Contact wells on a line

(a) A particle on the line has H = −d²/dx² − Σgᵢδ(x − xᵢ) (ħ²/2m = 1), with g = (1/2, 1, 1/2) at the points 0, 1, 2. Enclose the lowest energy E₀.
(b) As in (a), with g = (1, 1, 1/2).

Bounds are rounded outwards (lower ones down, upper ones up). Gaps and percentages come from the rounded numbers as printed.

(a) At fixed values v on the wells, the least ∫(ψ′² + κ²ψ²) is κv·Mv. A stretch of length L adds coth κL to M's diagonal at both ends and −1/sinh κL between them, and a half-line adds 1. So E₀ ≥ −κ² exactly when κM − diag g ≥ 0, and as no off-diagonal entry is positive it is enough that κ(Mv)ᵢ ≥ gᵢvᵢ for one positive v. Rational e^κ makes M rational.

κ = ln 3 gives (coth, 1/sinh) = (5/4, 3/4) for L = 1. With v = (1, 1, 1),
  (3/2) ln 3 ≥ 1/2, as (Mv)₁ = 9/4 − 3/4 = 3/2
  ln 3 ≥ 1, as (Mv)₂ = −3/4 + 5/2 − 3/4 = 1
  (3/2) ln 3 ≥ 1/2, as (Mv)₃ = −3/4 + 9/4 = 3/2
so E₀ ≥ −ln²3 > −1.207.

κ = ln 2 gives (coth, 1/sinh) = (5/3, 4/3) for L = 1. With v = (7, 10, 7),
  (16/3) ln 2 ≥ 7/2, as (Mv)₁ = 56/3 − 40/3 = 16/3
  (44/3) ln 2 ≥ 10, as (Mv)₂ = −28/3 + 100/3 − 28/3 = 44/3
  (16/3) ln 2 ≥ 7/2, as (Mv)₃ = −40/3 + 56/3 = 16/3
so E₀ ≥ −ln²2 > −0.481.

κ = ln(9/5) gives (coth, 1/sinh) = (53/28, 45/28) for L = 1. Then v = (1, 1, 1) has Mv = (9/7, 4/7, 9/7), and κv·Mv = (9/7 + 4/7 + 9/7) ln(9/5) < 1/2 + 1 + 1/2 = Σgv². So E₀ ≤ −ln²(9/5) < −0.345.

So −0.481 ≤ E₀ ≤ −0.345, a gap of 30% of |E₀|. Numerically (uncertified) E₀ ≈ −0.4591. On the same scale the lower bounds −1.207 and −0.481 miss it by 163% and 4.8%, and the upper by 25%.

(b) κ = ln 3 gives (coth, 1/sinh) = (5/4, 3/4) for L = 1. With v = (1, 1, 1),
  (3/2) ln 3 ≥ 1, as (Mv)₁ = 9/4 − 3/4 = 3/2
  ln 3 ≥ 1, as (Mv)₂ = −3/4 + 5/2 − 3/4 = 1
  (3/2) ln 3 ≥ 1/2, as (Mv)₃ = −3/4 + 9/4 = 3/2
so E₀ ≥ −ln²3 > −1.207.

κ = ln(11/5) gives (coth, 1/sinh) = (73/48, 55/48) for L = 1. With v = (12, 13, 8),
  (737/48) ln(11/5) ≥ 12, as (Mv)₁ = 121/4 − 715/48 = 737/48
  (133/8) ln(11/5) ≥ 13, as (Mv)₂ = −55/4 + 949/24 − 55/6 = 133/8
  (253/48) ln(11/5) ≥ 4, as (Mv)₃ = −715/48 + 121/6 = 253/48
so E₀ ≥ −ln²(11/5) > −0.622.

κ = ln 2 gives (coth, 1/sinh) = (5/3, 4/3) for L = 1. Then v = (1, 1, 1) has Mv = (4/3, 2/3, 4/3), and κv·Mv = (4/3 + 2/3 + 4/3) ln 2 < 1 + 1 + 1/2 = Σgv². So E₀ ≤ −ln²2 < −0.480.

So −0.622 ≤ E₀ ≤ −0.480, a gap of 23% of |E₀|. Numerically (uncertified) E₀ ≈ −0.6112. On the same scale the lower bounds −1.207 and −0.622 miss it by 97% and 1.8%, and the upper by 21%.